Order of two Bloch levels at Γ in a square lattice with plane group p4gm

A particle in the infinite continuum has H = −∇² + V, with

V = 2.5 C₁
C₁ = sin 2x sin y − sin x sin 2y

Lengths are in units of a/2π and energies of (2πħ/a)²/2m, for a square of side a. Reciprocal vectors G = (h, j) have integer entries, and |G|² = h² + j².

At Bloch vector k = (0, 0), sector A is odd under (x, y) → (−x + π, y + π) and (y + π, x + π). Sector B is even under (−y + π, −x + π), and odd under (−x + π, y + π). Bound their lowest levels, E_A and E_B, and Δ = E_B − E_A.

Bounds are rounded outwards (lower ones down, upper ones up). Percentages, and bounds on Δ for this V, come from the printed numbers.

Term by term V ≥ −(2.5×2) = −5, and subdividing the cell proves V ≥ v = −3.85.

Sector A has symmetrized waves of kinetic energy 1, 5, 9, …, of which eight are needed.

function | kinetic energy t | mean square
f₁ = cos x + cos y | 1 | 1
f₂ = cos 2x cos y + cos x cos 2y | 5 | 1/2
f₃ = sin 3x sin y − sin x sin 3y | 10 | 1/2
f₄ = cos 3x cos 2y + cos 2x cos 3y | 13 | 1/2
f₅ = cos 4x cos y + cos x cos 4y | 17 | 1/2
f₆ = cos 5x + cos 5y | 25 | 1
f₇ = cos 4x cos 3y + cos 3x cos 4y | 25 | 1/2
f₈ = cos 5x cos 2y + cos 2x cos 5y | 29 | 1/2

C₁f₁ = (1/2) f₃
Vf₁ = 1.25 f₃
C₁f₃ = (1/4) f₁ − (1/2) f₂ + (1/4) f₄ + (1/4) f₅ − (1/4) f₆ − (1/4) f₇ + (1/4) f₈
Vf₃ = 0.625 f₁ − 1.25 f₂ + 0.625 f₄ + 0.625 f₅ − 0.625 f₆ − 0.625 f₇ + 0.625 f₈

So f₁ has energy θ = 1, and squared couplings (after normalization) w₃ = 1.25²/2 = 0.78125. Orthogonal to f₁ and f₃, H ≥ t + v ≥ 5 − 3.85 = 1.15. So E = 0.818 is a lower bound if the Schur complement of H − E on f₁ and f₃ is nonnegative. Each other function lowers that by at most the product of its couplings over t + v − E, which leaves [[a, b], [b, c]], with
a = 0.182
c = 4.591 − 0.78125/0.332 − 0.1953125/8.332 − 0.1953125/12.332 − 0.5859375/20.332 − 0.1953125/24.332 ≥ 2.1617
b = 0.625
As a > 0 and ac ≥ b², E_A ≥ 0.818. From above, f₁ + u f₃ has energy (1 + 1.25 u + 5 u²)/(1 + 0.5 u²), and u = −0.14 gives E_A ≤ 0.915.

Sector B starts at t = 1, 2, 5, …, of which seven are needed.

function | t | mean square
g₁ = cos x − cos y | 1 | 1
g₂ = sin x sin y | 2 | 1/4
g₃ = cos 2x cos y − cos x cos 2y | 5 | 1/2
g₄ = sin 2x sin 2y | 8 | 1/4
g₅ = cos 3x − cos 3y | 9 | 1
g₆ = sin 3x sin y + sin x sin 3y | 10 | 1/2
g₇ = cos 3x cos 2y − cos 2x cos 3y | 13 | 1/2

C₁g₁ = g₂ − g₄ + (1/2) g₆
Vg₁ = 2.5 g₂ − 2.5 g₄ + 1.25 g₆
C₁g₂ = (1/4) g₁ + (1/4) g₃ − (1/4) g₅ + (1/4) g₇
Vg₂ = 0.625 g₁ + 0.625 g₃ − 0.625 g₅ + 0.625 g₇

Here θ = 1, and w₂ = 2.5²/4 = 1.5625, w₄ = 2.5²/4 = 1.5625 and w₆ = 1.25²/2 = 0.78125. Keeping g₁ and g₂, with E = −0.45 below 5 − 3.85:
a = 1.45 − 1.5625/4.6 − 0.78125/6.6 ≥ 0.991
c = 0.6125 − 0.1953125/1.6 − 0.390625/5.6 − 0.1953125/9.6 ≥ 0.4
b = 0.625
As a > 0 and ac ≥ b², E_B ≥ −0.45. From above, g₁ + u g₂ has energy (1 + 1.25 u + 0.5 u²)/(1 + 0.25 u²), and u = −1.4 gives E_B ≤ 0.16.

So far −1.365 ≤ Δ ≤ −0.658, which already puts B lower. Now let P project on a sector's n functions of least kinetic energy, listed above or not. Ritz's upper bound ignores the rest. Schur's lower bound keeps the couplings to them, but lowers V to −3.85 among them. Aronszajn's lowers W = V + 3.85 ≥ 0 to WP(PWP)⁻¹PW, and also bounds the second level, which Temple's inequality needs.

sector | n | Ritz (upper) | Schur | Aronszajn | Temple | (upper − best lower)/splitting | time
A | 1 | 1.00 | 0.85 | 0.85 | −4.21 | 14% | 3 ms
A | 3 | 1.00 | 0.84 | 0.85 | 0.76 | 14% | 3 ms
A | 7 | 0.90968 | 0.90888 | 0.90891 | 0.90530 | 0.071% | 3 ms
A | 16 | 0.90900488 | 0.90900410 | 0.90900411 | 0.90899551 | 7.1×10⁻⁵% | 3 ms
B | 1 | 1.00 | −2.37 | −1.98 | no bound | 273% | 3 ms
B | 3 | 0.11 | −0.34 | −0.28 | −1.11 | 36% | 3 ms
B | 7 | −0.1763 | −0.1827 | −0.1823 | −0.2186 | 0.55% | 3 ms
B | 16 | −0.181520 | −0.181533 | −0.181533 | −0.181711 | 0.0012% | 4 ms

Hence −1.09053788 ≤ Δ ≤ −1.09052411, and B is lower. Among all the levels at this k (uncertified), E_A is band 5 and E_B is band 2.

First-order perturbation theory gives Δ = 0, missing the splitting. Second order gives 1 − 0.78125/9 ≈ 0.9132 for A, which is provably too high, by about 0.38% of |Δ|. For B it gives 1 − 1.5625/1 − 1.5625/7 − 0.78125/9 ≈ −0.8725, which is provably too low, by about 63% of |Δ|.

With λV in place of V, the two unrounded second-order sums predict Δ ≈ −1.7857 λ².

λ | predicted | certified Δ
−1 | −1.79 | [−1.10, −1.09]
0.25 | −0.112 | [−0.105, −0.104]
0.5 | −0.446 | [−0.362, −0.361]
1 | −1.79 | [−1.10, −1.09]
2 | −7.14 | [−2.85, −2.84]
4 | −28.6 | [−5.97, −5.96]